Which types of cubic operator raise the lower bound

Example 1: dimethylamine, in the valence orbitals of 6-31G

Dimethylamine (C₂H₇N, SMILES CNC, with its heavy atoms numbered from the left). Its nuclei are fixed at these points, in Å:
C1 −0.021 −0.223 −1.205
N 0.15 0.561 0
C3 −0.021 −0.223 1.205
H4 0.099 0.424 −2.071
H5 −1 −0.724 −1.269
H6 0.755 −0.989 −1.233
H7 −0.514 1.331 0
H8 0.755 −0.989 1.233
H9 −1 −0.724 1.269
H10 0.099 0.424 2.071
We keep 20 electrons in 19 localized RHF/6-31G valence orbitals, freeze 6 core electrons and leave out everything beyond the span of the intrinsic atomic orbitals (built on a minimal ANO-RCC basis). Filled in Hartree–Fock: 1 = σ(C1–N), 2 = σ(C1–H4), 3 = σ(C1–H5), 4 = σ(C1–H6), 5 = sp(N), 6 = σ(N–C3), 7 = σ(N–H7), 8 = σ(C3–H8), 9 = σ(C3–H9), 10 = σ(C3–H10). Empty: 11 = σ*(C1–N), 12 = σ*(C1–H4), 13 = σ*(C1–H5), 14 = σ*(C1–H6), 15 = σ*(N–C3), 16 = σ*(N–H7), 17 = σ*(C3–H8), 18 = σ*(C3–H9), 19 = σ*(C3–H10).

H is the Hamiltonian in these orbitals, defined by its integrals rounded to doubles, and E₀ is its lowest singlet energy, in this finite basis and not the continuum. Energies are in millihartree, measured from the Hartree–Fock energy, rounded to −134.17692 hartree. Hartree–Fock means the solution that our iterations reach, which need not be the lowest. Bounds are proved, rounding errors included, and other numbers are only computed. The bounds are rounded outwards, and the windows between them come from the printed numbers, as do percentages. A solve can stop short of its optimum, usually by under 0.1 millihartree, so two solves of the same program can differ slightly.

A lower bound L comes from a semidefinite program that writes H − L as a sum of squares, plus terms that vanish at this electron number and spin. The P, Q and G conditions supply the squares O†O in which O is a sum of terms a_p a_q (P), of terms a†_p a†_q (Q), or of terms a†_p a_q and a constant (G). The T2′ condition supplies (C + u)†(C + u) + (C + v)(C + v)†, whose three-body parts cancel. Here C is a sum of cubic terms a†_p a_q a_r, and u and v are sums of single annihilators. We use the doublet part of T2′, in which C has spin ½ and is a sum of terms E_pq a_r, where E_pq = a†_p↑ a_q↑ + a†_p↓ a_q↓. The dual program minimizes the energy over one- and two-electron density matrices that give the vanishing terms a zero mean and no allowed square a negative one. No real state need have these relaxed density matrices. A square's mean is a quadratic form in its coefficients, so each condition says that this form's matrix has no negative eigenvalue. To write it, we normal-order the terms with respect to Hartree–Fock, and count distinct products of spin-orbital operators as orthonormal.

An upper bound comes from a trial state, for which we try two or more choices of orbitals and starting point, suggested by a rough solve with T2′, and keep the most promising. Apart from the bound, we compute the state's second-order perturbation correction, from a random sample of its terms if there are too many to sum.

A selected-CI trial state of about 1 million determinants in localized orbitals gives E₀ ≤ −203.0, and second-order perturbation theory would lower its energy by 0.17. P, Q and G give E₀ ≥ −272.4, so the window between the bounds is 69.4 wide.

The whole T2′ matrix has rows for 19³ = 6859 index triples pqr. It gives E₀ ≥ −204.6, a window of 1.6. We now build it up by type, with u and v ranging over all orbitals. We sort the orbitals into classes: n = 5 (filled, on one atom); f = 1–4, 6–10 (other filled); e = 11–19 (empty). A pattern such as e†ne stands for the terms a†_p a_q a_r with p in e, one of q and r in n and the other in e. Each round tries adding each of several patterns, and keeps the one that gains most. We stop after 11 rounds, or sooner if we have 94% of the whole matrix's gain or fewer than three candidates.

Before trying a change, we find the lowest and the fifth-lowest eigenvalue of the enlarged T2′ matrix at the present relaxed density matrices, in thousandths. A negative eigenvalue is a violation, and any above −0.05 is shown as 0.

We consider the patterns with a class for every index. A round's candidates are those that hold under 45% of all triples and would add something, counting as one any that would add the same triples. If that makes 20 or more, we cut them down to those that would add at least 10% to our triples, or at least 2% of all triples. If there are more than twelve candidates, we make a quick estimate of the lowest eigenvalue with each, and try the seven with the lowest estimates, and four others at random.

Round 1. We try 11 of the 18 candidates.
pattern | new triples | lowest eigenvalue | fifth
n†ne | 18 | 0 | 0
n†ff | 81 | 0 | 0
n†fe | 162 | −1.7 | −0.7
n†ee | 81 | 0 | 0
f†nf | 162 | −0.5 | −0.1
f†ff | 729 | −5.5 | −5.3
f†fe | 1458 | −9.7 | −7.9
f†ee | 729 | −19.0 | −11.8
e†ff | 729 | −16.8 | −11.8
e†fe | 1458 | −10.7 | −7.8
e†ee | 729 | −6.1 | −5.1
Gains (here and below, from the unrounded bounds), largest first: f†ee 30.5, e†fe 17.7, e†ff 17.6, f†fe 16.7, f†ff 1.3, e†ee 0.52, n†fe 0.06, n†ne 0.01, n†ff 0.01, n†ee 0.01, f†nf 0.01.
We add f†ee, which makes 729 triples and gives E₀ ≥ −241.9, a window of 38.9.

Round 2, with f†ee. We try 11 of the 17 candidates.
pattern | new triples | lowest eigenvalue | fifth
n†nf | 18 | −2.6 | −1.5
n†fe | 162 | −1.7 | −1.2
n†ee | 81 | −8.4 | −0.9
f†nf | 162 | −5.2 | −1.3
f†ne | 162 | −2.7 | −1.3
f†ff | 729 | −8.7 | −6.6
f†fe | 1458 | −8.1 | −6.8
e†nn | 9 | 0 | 0
e†ne | 162 | −5.4 | −1.9
e†fe | 1458 | −11.2 | −9.3
e†ee | 729 | −5.7 | −4.8
Gains, largest first: e†fe 16.2, n†ee 10.1, f†fe 7.3, f†ff 5.0, e†ee 4.2, n†nf 3.4, e†ne 2.2, f†nf 0.80, f†ne 0.61, n†fe 0.53, e†nn 0.01.
We add e†fe, which makes 2187 triples and gives E₀ ≥ −225.7, a window of 22.7.

Round 3, with f†ee and e†fe. We try 11 of the 16 candidates.
pattern | new triples | lowest eigenvalue | fifth
n†nn | 1 | −3.5 | 0
n†nf | 18 | −1.9 | −0.6
n†ne | 18 | −0.7 | −0.1
n†fe | 162 | −1.5 | −0.6
n†ee | 81 | −6.1 | −0.6
f†nf | 162 | −3.4 | −0.8
f†ne | 162 | −1.1 | −0.5
f†ff | 729 | −3.2 | −1.6
f†fe | 1458 | −3.5 | −2.8
e†ne | 162 | −4.0 | −0.5
e†ff | 729 | −4.1 | −3.2
Gains, largest first: n†ee 6.7, f†fe 4.3, f†ff 2.7, e†ne 2.7, e†ff 2.1, f†nf 1.5, n†nn 1.1, n†nf 1.0, n†ne 0.48, n†fe 0.43, f†ne 0.30.
We add n†ee, which makes 2268 triples and gives E₀ ≥ −219.0, a window of 16.0.

Round 4, with f†ee, e†fe and n†ee. We try 11 of the 15 candidates.
pattern | new triples | lowest eigenvalue | fifth
n†nf | 18 | −2.2 | −1.1
n†ne | 18 | −0.3 | −0.1
n†fe | 162 | −1.4 | −0.6
f†nn | 9 | −0.5 | 0
f†nf | 162 | −2.6 | −0.6
f†ne | 162 | −1.1 | −0.4
f†ff | 729 | −2.6 | −1.2
f†fe | 1458 | −4.1 | −2.6
e†ne | 162 | −2.8 | −0.2
e†ff | 729 | −4.0 | −2.8
e†ee | 729 | −3.6 | −1.6
Gains, largest first: f†fe 4.6, e†ee 2.9, f†ff 2.0, e†ff 2.0, e†ne 1.2, f†nf 0.99, n†fe 0.65, n†nf 0.45, n†ne 0.30, f†ne 0.26, f†nn 0.16.
We add f†fe, which makes 3726 triples and gives E₀ ≥ −214.4, a window of 11.4.

Round 5, with f†ee, e†fe, n†ee and f†fe. We try 11 of the 14 candidates.
pattern | new triples | lowest eigenvalue | fifth
n†nn | 1 | −0.5 | 0
n†nf | 18 | −1.2 | −0.5
n†ne | 18 | −0.7 | −0.2
n†fe | 162 | −0.7 | −0.2
f†nn | 9 | −0.2 | 0
f†nf | 162 | −1.5 | −0.4
f†ne | 162 | −1.7 | −0.6
f†ff | 729 | −2.1 | −0.7
e†nf | 162 | −1.2 | −0.1
e†ne | 162 | −1.5 | −0.6
e†ee | 729 | −3.7 | −1.3
Gains, largest first: e†ee 5.5, f†ff 1.8, f†ne 1.2, e†ne 0.99, f†nf 0.70, e†nf 0.65, n†ne 0.56, n†fe 0.46, n†nf 0.37, f†nn 0.11, n†nn 0.08.
We add e†ee, which makes 4455 triples and gives E₀ ≥ −208.9, a window of 5.9.

Round 6, with f†ee, e†fe, n†ee, f†fe and e†ee. We try 11 of the 13 candidates.
pattern | new triples | lowest eigenvalue | fifth
n†nn | 1 | −0.2 | 0
n†nf | 18 | −1.3 | −0.2
n†ne | 18 | −0.1 | 0
n†ff | 81 | −0.7 | −0.3
f†nn | 9 | −0.1 | 0
f†nf | 162 | −1.1 | −0.3
f†ne | 162 | −1.3 | −0.8
f†ff | 729 | −1.9 | −0.6
e†nf | 162 | −0.9 | −0.1
e†ne | 162 | −1.2 | 0
e†ff | 729 | −0.8 | −0.6
Gains, largest first: e†ff 1.3, f†ff 1.2, f†ne 0.96, e†nf 0.69, f†nf 0.55, e†ne 0.50, n†ff 0.35, n†nf 0.28, f†nn 0.08, n†nn 0.05, n†ne 0.00.
We add e†ff, which makes 5184 triples and gives E₀ ≥ −207.6, a window of 4.6.

So 76% of the triples gain 64.8 of the possible 67.8, or 96%.

Example 2: dimethylamine with its C3–H10 bond stretched to 1.30 Å, in the valence orbitals of 6-31G

The definitions and methods carry over from above, with every symbol now referring to this example.

Dimethylamine (C₂H₇N, SMILES CNC, with its heavy atoms numbered from the left), with its C3–H10 bond stretched from 1.09 to 1.30 Å. Its nuclei are fixed at these points, in Å:
C1 −0.018 0.211 −1.214
N 0.146 −0.557 0.002
C3 −0.023 0.245 1.195
H4 0.1 −0.449 −2.071
H5 −0.994 0.716 −1.288
H6 0.763 0.972 −1.252
H7 −0.522 −1.323 0.011
H8 0.757 1.007 1.214
H9 −0.999 0.752 1.249
H10 0.113 −0.514 2.241
We keep 20 electrons in 19 localized RHF/6-31G valence orbitals, freeze 6 core electrons and leave out everything beyond the span of the intrinsic atomic orbitals (built on a minimal ANO-RCC basis). Filled in Hartree–Fock: 1 = σ(C1–N), 2 = σ(C1–H4), 3 = σ(C1–H5), 4 = σ(C1–H6), 5 = sp(N), 6 = σ(N–C3), 7 = σ(N–H7), 8 = σ(C3–H8), 9 = σ(C3–H9), 10 = σ(C3–H10). Empty: 11 = σ*(C1–N), 12 = σ*(C1–H4), 13 = σ*(C1–H5), 14 = σ*(C1–H6), 15 = σ*(N–C3), 16 = σ*(N–H7), 17 = σ*(C3–H8), 18 = σ*(C3–H9), 19 = σ*(C3–H10).

Energies are in millihartree, measured from the Hartree–Fock energy, rounded to −134.15532 hartree.

A selected-CI trial state of about 1 million determinants in localized orbitals gives E₀ ≤ −210.4, and second-order perturbation theory would lower its energy by 0.20. P, Q and G give E₀ ≥ −281.6, so the window between the bounds is 71.2 wide.

The whole T2′ matrix has rows for 19³ = 6859 index triples pqr. It gives E₀ ≥ −212.1, a window of 1.7. We now build it up by type, with u and v ranging over all orbitals. We sort the orbitals into classes: n = 5 (filled, on one atom); f = 1–4, 6–10 (other filled); e = 11–19 (empty). Each round tries adding each of several patterns, and keeps the one that gains most per new triple.

We consider the patterns with a class for every index. If there are more than twelve candidates, we make a quick estimate of the lowest eigenvalue with each, and try the seven with the lowest ratio of that to (new triples)^0.6, and four others at random.

Round 1. We try 11 of the 18 candidates.
pattern | new triples | lowest eigenvalue | fifth
n†nf | 18 | 0 | 0
n†fe | 162 | −2.0 | −0.8
f†nf | 162 | −0.8 | −0.1
f†ne | 162 | −0.1 | 0
f†ff | 729 | −5.9 | −5.4
f†fe | 1458 | −10.3 | −8.2
f†ee | 729 | −20.2 | −12.5
e†nf | 162 | 0 | 0
e†ff | 729 | −17.3 | −12.1
e†fe | 1458 | −11.3 | −8.2
e†ee | 729 | −6.2 | −5.1
Gains (here and below, from the unrounded bounds), largest first: f†ee 29.9, e†fe 17.8, e†ff 17.5, f†fe 16.8, f†ff 1.4, e†ee 0.52, n†fe 0.06, f†nf 0.01, n†nf 0.00, f†ne 0.00, e†nf 0.00.
We add f†ee, which makes 729 triples and gives E₀ ≥ −251.7, a window of 41.3.

Round 2, with f†ee. We try 11 of the 17 candidates.
pattern | new triples | lowest eigenvalue | fifth
n†nn | 1 | −3.7 | 0
n†nf | 18 | −2.7 | −1.6
n†ne | 18 | −1.5 | −0.6
n†ff | 81 | −3.8 | −0.7
n†ee | 81 | −8.5 | −0.9
f†nf | 162 | −5.5 | −1.4
f†ff | 729 | −9.3 | −7.2
e†nn | 9 | 0 | 0
e†nf | 162 | −0.1 | 0
e†ne | 162 | −5.5 | −2.1
e†ff | 729 | −3.3 | −0.8
Gains, largest first: n†ee 10.1, f†ff 5.1, n†nf 3.3, e†ne 2.2, e†ff 1.6, n†ff 1.5, n†nn 1.0, n†ne 1.0, f†nf 0.77, e†nf 0.09, e†nn 0.00.
We add n†nn, which makes 730 triples and gives E₀ ≥ −250.7, a window of 40.3.

Round 3, with f†ee and n†nn. We try 11 of the 16 candidates.
pattern | new triples | lowest eigenvalue | fifth
n†nf | 18 | −2.9 | −1.5
n†ne | 18 | −1.9 | −0.4
n†ff | 81 | −1.7 | −0.7
n†ee | 81 | −4.9 | −0.9
f†nn | 9 | −0.6 | 0
f†nf | 162 | −4.6 | −1.5
f†ff | 729 | −9.3 | −7.2
e†nf | 162 | −0.1 | 0
e†ne | 162 | −5.2 | −2.0
e†ff | 729 | −3.3 | −0.7
e†ee | 729 | −6.7 | −5.0
Gains, largest first: n†ee 9.1, f†ff 5.2, e†ee 4.3, n†nf 2.9, e†ff 1.7, e†ne 1.6, n†ne 1.1, n†ff 1.1, f†nf 0.52, f†nn 0.13, e†nf 0.10.
We add n†nf, which makes 748 triples and gives E₀ ≥ −247.7, a window of 37.3.

Round 4, with f†ee, n†nn and n†nf. We try 11 of the 15 candidates.
pattern | new triples | lowest eigenvalue | fifth
n†ne | 18 | −0.8 | −0.2
n†ee | 81 | −3.7 | −0.8
f†nn | 9 | −0.4 | 0
f†ne | 162 | −2.5 | −1.4
f†ff | 729 | −9.8 | −7.5
f†fe | 1458 | −9.0 | −7.7
e†nf | 162 | 0 | 0
e†ne | 162 | −2.6 | −1.1
e†ff | 729 | −3.5 | −0.8
e†fe | 1458 | −12.0 | −10.0
e†ee | 729 | −6.5 | −4.9
Gains, largest first: e†fe 15.1, f†fe 7.9, n†ee 7.0, f†ff 5.5, e†ee 4.2, e†ff 2.2, e†ne 1.6, n†ne 0.85, f†ne 0.52, f†nn 0.26, e†nf 0.13.
We add n†ee, which makes 829 triples and gives E₀ ≥ −240.7, a window of 30.3.

Round 5, with f†ee, n†nn, n†nf and n†ee. We try 11 of the 14 candidates.
pattern | new triples | lowest eigenvalue | fifth
n†ne | 18 | −0.5 | −0.2
n†ff | 81 | −0.3 | −0.2
f†nf | 162 | −0.9 | −0.6
f†ne | 162 | −1.9 | −1.1
f†ff | 729 | −10.4 | −7.7
f†fe | 1458 | −9.2 | −7.7
e†nn | 9 | 0 | 0
e†ne | 162 | −1.4 | −0.7
e†ff | 729 | −3.9 | −0.8
e†fe | 1458 | −12.8 | −10.2
e†ee | 729 | −6.8 | −4.9
Gains, largest first: e†fe 13.1, f†fe 8.1, f†ff 5.6, e†ee 4.3, e†ff 2.2, e†ne 0.61, n†ne 0.49, f†ne 0.43, f†nf 0.23, n†ff 0.17, e†nn 0.02.
We add n†ne, which makes 847 triples and gives E₀ ≥ −240.2, a window of 29.8.

Round 6, with f†ee, n†nn, n†nf, n†ee and n†ne. We try 11 of the 13 candidates.
pattern | new triples | lowest eigenvalue | fifth
n†fe | 162 | −0.6 | −0.3
f†nf | 162 | −0.9 | −0.6
f†ne | 162 | −1.7 | −1.0
f†ff | 729 | −10.4 | −7.9
f†fe | 1458 | −9.3 | −7.7
e†nn | 9 | 0 | 0
e†nf | 162 | 0 | 0
e†ne | 162 | −1.4 | −0.7
e†ff | 729 | −4.6 | −1.0
e†fe | 1458 | −13.0 | −10.4
e†ee | 729 | −6.7 | −5.0
Gains, largest first: e†fe 13.0, f†fe 8.7, f†ff 5.6, e†ee 4.3, e†ff 2.9, e†ne 0.58, n†fe 0.40, f†ne 0.27, f†nf 0.22, e†nf 0.05, e†nn 0.02.
We add e†fe, which makes 2305 triples and gives E₀ ≥ −227.2, a window of 16.8.

Round 7, with f†ee, n†nn, n†nf, n†ee, n†ne and e†fe.
pattern | new triples | lowest eigenvalue | fifth
n†ff | 81 | −0.6 | −0.3
n†fe | 162 | −0.9 | −0.5
f†nn | 9 | −0.3 | 0
f†nf | 162 | −1.1 | −0.6
f†ne | 162 | −0.6 | −0.4
f†ff | 729 | −2.7 | −1.9
f†fe | 1458 | −3.4 | −2.9
e†nn | 9 | 0 | 0
e†nf | 162 | −0.1 | −0.1
e†ne | 162 | −1.5 | −0.3
e†ff | 729 | −4.4 | −3.0
e†ee | 729 | −2.5 | −1.6
Gains, largest first: f†fe 5.3, e†ff 3.2, e†ee 2.9, f†ff 1.8, e†ne 0.93, f†nf 0.75, n†fe 0.63, n†ff 0.27, f†nn 0.22, e†nf 0.16, f†ne 0.15, e†nn 0.01.
We add f†nn, which makes 2314 triples and gives E₀ ≥ −227.0, a window of 16.6.

Round 8, with f†ee, n†nn, n†nf, n†ee, n†ne, e†fe and f†nn.
pattern | new triples | lowest eigenvalue | fifth
n†ff | 81 | −0.6 | −0.3
n†fe | 162 | −0.9 | −0.5
f†nf | 162 | −1.1 | −0.5
f†ne | 162 | −0.5 | −0.4
f†ff | 729 | −2.8 | −1.9
f†fe | 1458 | −3.4 | −2.9
e†nn | 9 | 0 | 0
e†nf | 162 | −0.1 | −0.1
e†ne | 162 | −1.3 | −0.2
e†ff | 729 | −4.3 | −2.9
e†ee | 729 | −2.5 | −1.6
Gains, largest first: f†fe 5.2, e†ff 3.2, e†ee 2.9, f†ff 1.8, e†ne 0.87, f†nf 0.72, n†fe 0.61, n†ff 0.28, f†ne 0.18, e†nf 0.18, e†nn 0.02.
We add e†ne, which makes 2476 triples and gives E₀ ≥ −226.1, a window of 15.7.

Round 9, with f†ee, n†nn, n†nf, n†ee, n†ne, e†fe, f†nn and e†ne.
pattern | new triples | lowest eigenvalue | fifth
n†ff | 81 | −0.3 | −0.2
n†fe | 162 | −0.6 | −0.4
f†nf | 162 | −1.2 | −0.6
f†ne | 162 | −0.5 | −0.3
f†ff | 729 | −2.9 | −1.9
f†fe | 1458 | −3.2 | −2.7
e†nn | 9 | 0 | 0
e†nf | 162 | −0.1 | −0.1
e†ff | 729 | −4.1 | −2.9
e†ee | 729 | −2.3 | −1.5
Gains, largest first: f†fe 5.0, e†ff 3.0, e†ee 2.8, f†ff 2.0, f†nf 0.90, n†fe 0.50, n†ff 0.23, f†ne 0.18, e†nf 0.16, e†nn 0.01.
We add f†nf, which makes 2638 triples and gives E₀ ≥ −225.2, a window of 14.8.

Round 10, with f†ee, n†nn, n†nf, n†ee, n†ne, e†fe, f†nn, e†ne and f†nf.
pattern | new triples | lowest eigenvalue | fifth
n†ff | 81 | −0.1 | 0
n†fe | 162 | −0.7 | −0.4
f†ne | 162 | −0.5 | −0.3
f†ff | 729 | −2.6 | −1.8
f†fe | 1458 | −3.2 | −2.7
e†nn | 9 | −0.1 | 0
e†nf | 162 | −0.1 | −0.1
e†ff | 729 | −4.0 | −3.1
e†ee | 729 | −2.3 | −1.4
Gains, largest first: f†fe 4.8, e†ff 2.8, e†ee 2.7, f†ff 1.8, n†fe 0.46, f†ne 0.26, e†nf 0.15, n†ff 0.09, e†nn 0.00.
We add e†ff, which makes 3367 triples and gives E₀ ≥ −222.4, a window of 12.0.

Round 11, with f†ee, n†nn, n†nf, n†ee, n†ne, e†fe, f†nn, e†ne, f†nf and e†ff.
pattern | new triples | lowest eigenvalue | fifth
n†ff | 81 | −0.4 | −0.1
n†fe | 162 | −0.4 | −0.2
f†ne | 162 | −0.9 | −0.3
f†ff | 729 | −2.1 | −1.6
f†fe | 1458 | −2.6 | −1.7
e†nn | 9 | −0.3 | 0
e†nf | 162 | −1.4 | −0.5
e†ee | 729 | −1.0 | −0.7
Gains, largest first: f†fe 4.3, f†ff 3.8, e†ee 1.7, e†nf 1.5, f†ne 0.87, n†fe 0.54, e†nn 0.18, n†ff 0.13.
We add e†nn, which makes 3376 triples and gives E₀ ≥ −222.2, a window of 11.8.

So 49% of the triples gain 59.4 of the possible 69.5, or 85%.

Example 3: methylhydrazine, in the valence orbitals of 6-31G

The definitions and methods carry over from above, with every symbol now referring to this example.

Methylhydrazine (CH₆N₂, SMILES CNN, with its heavy atoms numbered from the left). Its nuclei are fixed at these points, in Å:
C −0.011 0.244 −1.171
N2 0.14 −0.566 0.025
N3 −0.035 0.141 1.24
H4 0.783 0.992 −1.189
H5 −0.981 0.764 −1.228
H6 0.096 −0.399 −2.042
H7 −0.537 −1.325 0.023
H8 −0.832 0.785 1.199
H9 0.803 0.695 1.404
We keep 20 electrons in 18 localized RHF/6-31G valence orbitals, freeze 6 core electrons and leave out everything beyond the span of the intrinsic atomic orbitals (built on a minimal ANO-RCC basis). Filled in Hartree–Fock: 1 = σ(C–N2), 2 = σ(C–H4), 3 = σ(C–H5), 4 = σ(C–H6), 5 = sp(N2), 6 = σ(N2–N3), 7 = σ(N2–H7), 8 = sp(N3), 9 = σ(N3–H8), 10 = σ(N3–H9). Empty: 11 = σ*(C–N2), 12 = σ*(C–H4), 13 = σ*(C–H5), 14 = σ*(C–H6), 15 = σ*(N2–N3), 16 = σ*(N2–H7), 17 = σ*(N3–H8), 18 = σ*(N3–H9).

Energies are in millihartree, measured from the Hartree–Fock energy, rounded to −150.12951 hartree.

A selected-CI trial state of about 1 million determinants in localized orbitals gives E₀ ≤ −194.7, and second-order perturbation theory would lower its energy by 0.11. P, Q and G give E₀ ≥ −254.2, so the window between the bounds is 59.5 wide.

The whole T2′ matrix has rows for 18³ = 5832 index triples pqr. It gives E₀ ≥ −196.2, a window of 1.5. We now build it up by type, with u and v ranging over all orbitals. We sort the orbitals into classes: b = 2–4, 7, 9, 10 (filled bonds to H); B = 12–14, 16–18 (empty antibonds to H); f = 1, 5, 6, 8 (other filled); e = 11, 15 (other empty). A pattern such as e†be stands for the terms a†_p a_q a_r with p in e, one of q and r in b and the other in e, and ∗ is any orbital. Each round tries adding each of several patterns, and keeps the one that gains most per new triple.

We consider the patterns with at most one ∗. If there are more than twelve candidates, we make a quick estimate of the lowest eigenvalue with each, and try the seven with the lowest ratio of that to (new triples)^0.6, and four others at random.

Round 1. We try 11 of the 66 candidates.
pattern | new triples | lowest eigenvalue | fifth
b†BB | 216 | −3.0 | 0
b†B∗ | 1080 | −9.5 | −4.6
B†bb | 216 | −3.2 | 0
B†b∗ | 1080 | −9.0 | −4.1
B†B∗ | 1080 | −5.7 | −5.0
B†ff | 96 | 0 | 0
f†ff | 64 | 0 | 0
e†bB | 144 | −2.6 | −0.9
e†BB | 72 | 0 | 0
∗†bb | 648 | −6.7 | −1.9
∗†BB | 648 | −7.0 | −3.1
Gains (here and below, from the unrounded bounds), largest first: b†B∗ 6.3, B†b∗ 4.8, B†B∗ 3.8, ∗†BB 2.3, ∗†bb 1.3, b†BB 0.31, B†bb 0.31, e†bB 0.13, B†ff 0.01, f†ff 0.01, e†BB 0.01.
We add b†B∗, which makes 1080 triples and gives E₀ ≥ −247.9, a window of 53.2.

Round 2, with b†B∗. We try 11 of the 40 candidates.
pattern | new triples | lowest eigenvalue | fifth
b†bf | 288 | −7.3 | −2.7
b†be | 144 | −4.9 | −3.1
B†Be | 144 | −5.3 | −2.6
B†B∗ | 1080 | −7.9 | −6.7
f†bb | 144 | −2.2 | −0.9
f†B∗ | 720 | −8.7 | −6.0
f†e∗ | 272 | −16.3 | −5.2
e†f∗ | 256 | −9.5 | −4.1
e†e∗ | 136 | −9.6 | −3.5
∗†ff | 288 | −7.5 | −4.2
∗†fe | 288 | −9.4 | −4.0
Gains, largest first: f†e∗ 17.7, f†B∗ 15.3, B†B∗ 10.0, e†f∗ 9.2, ∗†fe 8.0, ∗†ff 7.5, e†e∗ 6.3, b†be 2.2, B†Be 1.9, b†bf 1.4, f†bb 0.66.
We add f†e∗, which makes 1352 triples and gives E₀ ≥ −230.2, a window of 35.5.

Round 3, with b†B∗ and f†e∗. We try 11 of the 39 candidates.
pattern | new triples | lowest eigenvalue | fifth
b†bf | 288 | −4.6 | −1.4
b†b∗ | 648 | −5.5 | −3.9
b†e∗ | 264 | −4.9 | −2.4
B†Bf | 288 | −4.7 | −1.3
B†Be | 144 | −3.1 | −1.6
f†BB | 144 | −5.9 | −1.3
e†b∗ | 360 | −4.7 | −2.7
e†e∗ | 136 | −4.0 | −3.0
∗†BB | 432 | −6.9 | −3.5
∗†Bf | 576 | −5.5 | −2.8
∗†fe | 224 | −2.8 | −2.3
Gains, largest first: ∗†BB 12.5, f†BB 8.0, b†e∗ 7.1, b†b∗ 6.0, ∗†Bf 5.5, e†b∗ 5.4, e†e∗ 5.3, ∗†fe 4.0, B†Bf 3.0, b†bf 2.3, B†Be 1.5.
We add f†BB, which makes 1496 triples and gives E₀ ≥ −222.3, a window of 27.6.

Round 4, with b†B∗, f†e∗ and f†BB. We try 11 of the 38 candidates.
pattern | new triples | lowest eigenvalue | fifth
b†bf | 288 | −4.1 | −1.3
b†e∗ | 264 | −5.2 | −2.3
B†Be | 144 | −3.1 | −1.6
B†f∗ | 768 | −4.3 | −2.7
f†bf | 192 | −3.3 | −1.7
e†bB | 144 | −3.4 | −2.4
e†b∗ | 360 | −5.4 | −3.1
e†e∗ | 136 | −4.6 | −3.2
∗†bb | 648 | −5.3 | −2.9
∗†bf | 864 | −5.1 | −3.3
∗†Be | 192 | −3.4 | −2.6
Gains, largest first: b†e∗ 8.0, e†e∗ 6.0, ∗†bb 5.5, e†b∗ 5.4, B†f∗ 4.9, ∗†bf 4.4, ∗†Be 2.6, b†bf 2.2, f†bf 2.0, e†bB 1.9, B†Be 1.6.
We add e†e∗, which makes 1632 triples and gives E₀ ≥ −216.2, a window of 21.5.

Round 5, with b†B∗, f†e∗, f†BB and e†e∗. We try 11 of the 36 candidates.
pattern | new triples | lowest eigenvalue | fifth
b†bb | 216 | −2.7 | −1.6
b†bf | 288 | −1.9 | −1.1
B†BB | 216 | −3.1 | −1.9
B†Be | 144 | −1.8 | −0.9
B†B∗ | 1080 | −5.2 | −4.1
B†e∗ | 408 | −3.4 | −2.7
e†bB | 144 | −1.8 | −1.0
∗†bb | 648 | −3.1 | −2.4
∗†BB | 288 | −3.3 | −2.4
∗†ff | 288 | −1.8 | −1.2
∗†fe | 192 | −2.5 | −1.4
Gains, largest first: B†B∗ 6.9, ∗†BB 4.3, B†e∗ 4.0, ∗†ff 4.0, ∗†bb 3.7, B†BB 3.0, b†bb 2.3, ∗†fe 1.7, b†bf 1.2, B†Be 1.1, e†bB 0.86.
We add ∗†BB, which makes 1920 triples and gives E₀ ≥ −212.0, a window of 17.3.

Round 6, with b†B∗, f†e∗, f†BB, e†e∗ and ∗†BB. We try 11 of the 34 candidates.
pattern | new triples | lowest eigenvalue | fifth
b†e∗ | 264 | −2.2 | −1.7
B†bb | 216 | −1.9 | −0.9
B†bf | 288 | −1.0 | −0.5
B†be | 144 | −0.1 | −0.1
B†Be | 144 | −1.6 | −0.6
B†e∗ | 408 | −1.7 | −1.0
f†bf | 192 | −2.0 | −1.2
f†Bf | 192 | −2.0 | −1.3
e†bB | 144 | −1.8 | −1.0
e†B∗ | 240 | −2.0 | −1.3
∗†ff | 288 | −1.5 | −1.0
Gains, largest first: b†e∗ 5.7, ∗†ff 3.7, B†e∗ 3.2, f†Bf 1.5, e†B∗ 1.5, B†Be 1.1, B†bb 0.98, f†bf 0.86, B†bf 0.85, e†bB 0.85, B†be 0.36.
We add b†e∗, which makes 2184 triples and gives E₀ ≥ −206.3, a window of 11.6.

Round 7, with b†B∗, f†e∗, f†BB, e†e∗, ∗†BB and b†e∗. We try 11 of the 30 candidates.
pattern | new triples | lowest eigenvalue | fifth
B†bB | 432 | −1.7 | −1.2
B†Be | 144 | −1.6 | −0.9
B†e∗ | 408 | −1.7 | −1.1
f†bf | 192 | −1.3 | −0.8
f†Bf | 192 | −2.0 | −1.1
f†B∗ | 480 | −2.4 | −1.5
f†f∗ | 448 | −2.5 | −1.6
e†bB | 144 | −1.7 | −0.9
e†b∗ | 312 | −1.9 | −1.0
e†B∗ | 240 | −1.9 | −1.0
∗†bB | 864 | −2.0 | −1.7
Gains, largest first: B†e∗ 2.9, ∗†bB 2.9, f†f∗ 2.3, f†B∗ 2.2, B†Be 1.7, B†bB 1.7, f†Bf 1.4, e†b∗ 1.2, e†B∗ 1.2, f†bf 0.77, e†bB 0.55.
We add B†Be, which makes 2328 triples and gives E₀ ≥ −204.5, a window of 9.8.

Round 8, with b†B∗, f†e∗, f†BB, e†e∗, ∗†BB, b†e∗ and B†Be. We try 11 of the 29 candidates.
pattern | new triples | lowest eigenvalue | fifth
b†f∗ | 384 | −1.1 | −0.6
B†bB | 432 | −1.4 | −0.8
B†Bf | 288 | −1.6 | −0.2
f†bB | 288 | −1.2 | −0.7
f†bf | 192 | −1.2 | −0.8
f†b∗ | 624 | −1.6 | −1.2
f†Bf | 192 | −2.0 | −1.2
f†B∗ | 480 | −2.4 | −1.6
f†f∗ | 448 | −2.5 | −1.7
e†f∗ | 224 | −1.3 | −0.4
∗†Bf | 576 | −2.5 | −1.4
Gains, largest first: f†f∗ 2.5, ∗†Bf 2.5, f†B∗ 2.4, f†Bf 1.6, B†bB 1.6, f†b∗ 1.6, e†f∗ 1.2, b†f∗ 0.84, B†Bf 0.82, f†bB 0.79, f†bf 0.74.
We add f†Bf, which makes 2520 triples and gives E₀ ≥ −202.9, a window of 8.2.

Round 9, with b†B∗, f†e∗, f†BB, e†e∗, ∗†BB, b†e∗, B†Be and f†Bf. We try 11 of the 27 candidates.
pattern | new triples | lowest eigenvalue | fifth
b†bb | 216 | −1.3 | −0.8
b†b∗ | 504 | −1.7 | −1.2
b†f∗ | 384 | −0.9 | −0.5
B†bb | 216 | −1.5 | −0.7
B†f∗ | 768 | −1.3 | −0.6
B†e∗ | 264 | −0.7 | −0.4
f†bB | 288 | −1.5 | −0.7
f†bf | 192 | −1.0 | −0.6
f†f∗ | 256 | −1.2 | −0.8
e†f∗ | 224 | −1.1 | −0.4
∗†ff | 288 | −1.0 | −0.6
Gains, largest first: B†f∗ 2.0, ∗†ff 1.5, B†e∗ 1.1, e†f∗ 1.1, f†f∗ 0.91, b†b∗ 0.78, B†bb 0.77, b†f∗ 0.76, f†bB 0.76, f†bf 0.60, b†bb 0.30.
We add ∗†ff, which makes 2808 triples and gives E₀ ≥ −201.5, a window of 6.8.

Round 10, with b†B∗, f†e∗, f†BB, e†e∗, ∗†BB, b†e∗, B†Be, f†Bf and ∗†ff. We try 11 of the 24 candidates.
pattern | new triples | lowest eigenvalue | fifth
b†bb | 216 | −1.5 | −0.9
b†bf | 288 | −0.7 | −0.4
b†b∗ | 504 | −1.9 | −1.3
B†bb | 216 | −1.5 | −0.8
B†bB | 432 | −1.5 | −0.8
B†bf | 288 | −1.1 | −0.4
B†be | 144 | −0.2 | 0
B†b∗ | 1080 | −2.3 | −1.5
f†bB | 288 | −0.6 | −0.4
f†b∗ | 624 | −0.9 | −0.6
∗†bb | 648 | −1.9 | −1.5
Gains, largest first: B†b∗ 2.8, B†bB 1.4, ∗†bb 1.2, B†bf 1.1, f†b∗ 1.0, B†bb 0.82, b†b∗ 0.62, f†bB 0.58, b†bf 0.37, b†bb 0.29, B†be 0.22.
We add B†bf, which makes 3096 triples and gives E₀ ≥ −200.4, a window of 5.7.

Round 11, with b†B∗, f†e∗, f†BB, e†e∗, ∗†BB, b†e∗, B†Be, f†Bf, ∗†ff and B†bf. We try 11 of the 23 candidates.
pattern | new triples | lowest eigenvalue | fifth
b†bb | 216 | −1.4 | −0.8
b†b∗ | 504 | −1.7 | −1.1
B†bb | 216 | −1.7 | −1.0
B†b∗ | 792 | −1.7 | −1.2
B†Bf | 288 | −0.2 | −0.1
f†b∗ | 624 | −0.7 | −0.4
e†bB | 144 | −0.6 | −0.1
e†b∗ | 312 | −1.2 | −0.3
e†B∗ | 240 | −0.9 | −0.2
e†f∗ | 192 | −0.8 | −0.2
∗†bb | 648 | −1.9 | −1.5
Gains, largest first: B†b∗ 1.8, ∗†bb 1.3, e†b∗ 1.0, B†bb 0.97, f†b∗ 0.84, e†f∗ 0.71, e†B∗ 0.54, b†b∗ 0.50, B†Bf 0.27, e†bB 0.26, b†bb 0.25.
We add B†bb, which makes 3312 triples and gives E₀ ≥ −199.4, a window of 4.7.

So 57% of the triples gain 54.8 of the possible 58.0, or 94%.